Sturmian bounds for H₁₀⁹⁺ as a piece of the honeycomb lattice

Nuclei 1–10, each of charge 1, are fixed in the xy plane at (0,3), (2,1), (2,3), (3,0), (3,2), (5,0), (5,2), (6,1), (6,3) and (8,3), with x in units of 0.25 and y in units of 0.25√3. An electron in ℝ³, at distances r₁, …, r₁₀ from them, has H = −½Δ − 1/r₁ − … − 1/r₁₀ in atomic units. We enclose its ground energy E.

Bounds are rounded outwards (lower ones down, upper ones up), and the ratios Mv/v up for E's lower bound and down for its upper one. Gaps and percentages of −E come from the printed bounds.

The point group C₂v makes the sites within {1,10}, {2,8}, {3,9}, {4,6} and {5,7} equivalent. The table gives the distances Rᵢⱼ, the potential of the other charges Zⱼ, and ⟨H⟩ (rounded up) in each nucleus's own 1s orbital. Distances, overlaps and matrices are shown rounded, but used unrounded.
site | to 1,10 | to 2,8 | to 3,9 | to 4,6 | to 5,7 | Σ Zⱼ/Rᵢⱼ | 1s energy
1 | 2 | 1, 1.73 | 0.5, 1.5 | 1.5, 1.80 | 0.866, 1.32 | 7.88 | −6.21
2 | 1, 1.73 | 1 | 0.866, 1.32 | 0.5, 0.866 | 0.5, 0.866 | 10.8 | −7.23
3 | 0.5, 1.5 | 0.866, 1.32 | 1 | 1.32, 1.5 | 0.5, 0.866 | 10.2 | −6.99
4 | 1.5, 1.80 | 0.5, 0.866 | 1.32, 1.5 | 0.5 | 0.866, 1 | 9.95 | −6.88
5 | 0.866, 1.32 | 0.5, 0.866 | 0.5, 0.866 | 0.866, 1 | 0.5 | 12.4 | −7.64
Site 5 gives E ≤ −7.64, and merging all 10 units of charge gives E ≥ −50.

In the inner product of −½Δ + k²/2, k/rᵢ = Σₙ Pᵢₙ/n, where Pᵢₙ projects on the n² Sturmians of shell n about site i (hydrogen orbitals, all with exponent k). So H ≥ −k²/2 exactly when K = Σ ZᵢPᵢₙ/n is at most k (Birman–Schwinger). Past shell N, replacing 1/n by 1/(N+1) raises K and gives a lower bound on E, while replacing it by 0 gives an upper bound. As Σₙ Pᵢₙ = 1, either leaves a finite matrix.

For N = 1, K ≤ 5 + ½Σ ZᵢPᵢ₁, and that sum's nonzero eigenvalues are those of Mᵢⱼ = S(Rᵢⱼ)Zⱼ, with the overlap S(R) = (1+kR)e^(−kR). For a positive v, the top one lies between the least and greatest (Mv)ᵢ/vᵢ (Collatz–Wielandt). At k = 5.9, S(0.5) = 0.207, S(0.866) = 0.037, S(1) = 0.019, S(1.32) = 0.0036, S(1.5) = 0.0014 and the rest are under 0.0005. Here are M, with its columns summed over equivalent sites, and a v:
M | 1,10 | 2,8 | 3,9 | 4,6 | 5,7 | v | Mv/v
1 | 1.000 | 0.019 | 0.208 | 0.002 | 0.040 | 1 | 1.270
2 | 0.019 | 1.019 | 0.040 | 0.244 | 0.244 | 1 | 1.566
3 | 0.208 | 0.040 | 1.019 | 0.005 | 0.244 | 1 | 1.517
4 | 0.002 | 0.244 | 0.005 | 1.207 | 0.056 | 1 | 1.513
5 | 0.040 | 0.244 | 0.244 | 0.056 | 1.207 | 1 | 1.791
So K ≤ 5 + 1.791/2 ≤ 5.9, and E ≥ −17.405.
For the upper bound, K ≥ Σ ZᵢPᵢ₁. At k = 3.1, S(0.5) = 0.541, S(0.866) = 0.251, S(1) = 0.185, S(1.32) = 0.084, S(1.5) = 0.054, S(1.73) = 0.030, S(1.80) = 0.025 and S(2) = 0.015. Here are M, with its columns summed over equivalent sites, and a v:
M | 1,10 | 2,8 | 3,9 | 4,6 | 5,7 | v | Mv/v
1 | 1.015 | 0.214 | 0.595 | 0.079 | 0.336 | 3 | 3.350
2 | 0.214 | 1.185 | 0.336 | 0.793 | 0.793 | 6 | 3.157
3 | 0.595 | 0.336 | 1.185 | 0.138 | 0.793 | 5 | 3.193
4 | 0.079 | 0.793 | 0.138 | 1.541 | 0.436 | 5 | 3.288
5 | 0.336 | 0.793 | 0.793 | 0.436 | 1.541 | 7 | 3.242
So K reaches 3.157 ≥ 3.1, and E ≤ −4.805.

More shells, with k tuned, give these bounds in interval arithmetic. Only functions invariant under C₂v are needed, as the ground state is positive.
N | functions | tail 10/(N+1) | lower | upper | gap/(−E) | time
1 | 5 | 5 | −16.9 | −4.9 | 106% | 20 ms
2 | 20 | 10/3 | −12.3 | −8.0 | 38% | 20 ms
3 | 50 | 5/2 | −11.5 | −10.0 | 13% | 20 ms
4 | 100 | 2 | −11.35 | −10.91 | 3.9% | 30 ms
6 | 280 | 10/7 | −11.299 | −11.245 | 0.48% | 60 ms
8 | 600 | 10/9 | −11.291 | −11.273 | 0.16% | 0.2 s
12 | 1820 | 10/13 | −11.2873 | −11.2823 | 0.044% | 3.0 s
From N = 8 to 12 the gap falls like N^−3.2. The upper bound passes site 5's −7.64 by N = 2. An uncertified Ritz calculation in 466 Gaussians gives −11.2848.

A cut only misprices the weight beyond it. Here, uncertified, are the N = 12 trial state's weights ⟨Pᵢₙ⟩ in percent, the Gaussians' ⟨1/rᵢ⟩ = −∂E/∂Zᵢ, and the same derivative of the N = 2 lower bound.
site | n=1 | 2 | 3 | 4 | 5 | 6 | n>6 | ⟨1/rᵢ⟩ | at N=2
1 | 2.1 | 11.3 | 28.0 | 32.7 | 17.7 | 4.8 | 3.4 | 0.895 | 1.29
2 | 20.5 | 40.1 | 29.1 | 7.8 | 1.4 | 0.5 | 0.6 | 1.57 | 1.88
3 | 11.5 | 30.6 | 36.0 | 16.8 | 3.2 | 0.9 | 1.0 | 1.31 | 1.58
4 | 11.2 | 30.8 | 35.2 | 17.2 | 3.6 | 1.0 | 1.0 | 1.30 | 1.67
5 | 41.2 | 41.7 | 14.5 | 1.6 | 0.5 | 0.2 | 0.3 | 2.01 | 2.28
So ⟨−½Δ⟩ ≈ −11.28 + 2×0.895 + 2×1.57 + 2×1.31 + 2×1.30 + 2×2.01 ≈ 2.9. Cutting only some sites from 8 shells to 2 drops the lower bound from −11.30 to −11.73 for {1,10} (3.8% of −E), −11.46 for {4,6} (1.4%), −11.45 for {3,9} (1.3%), −11.37 for {2,8} (0.62%) and −11.32 for {5,7} (0.18%).

Changing the charge of {5,7}, at N = 8:
charge | E
0.25 | [−8.562, −8.544]
0.5 | [−9.408, −9.392]
0.75 | [−10.317, −10.301]
1 | [−11.291, −11.273]
1.25 | [−12.333, −12.311]
1.5 | [−13.444, −13.415]
E is concave in it, with slope −2⟨1/r₅⟩. So the chords from 1 to 0.75 and 1.25 prove 1.9 ≤ ⟨1/r₅⟩ ≤ 2.12.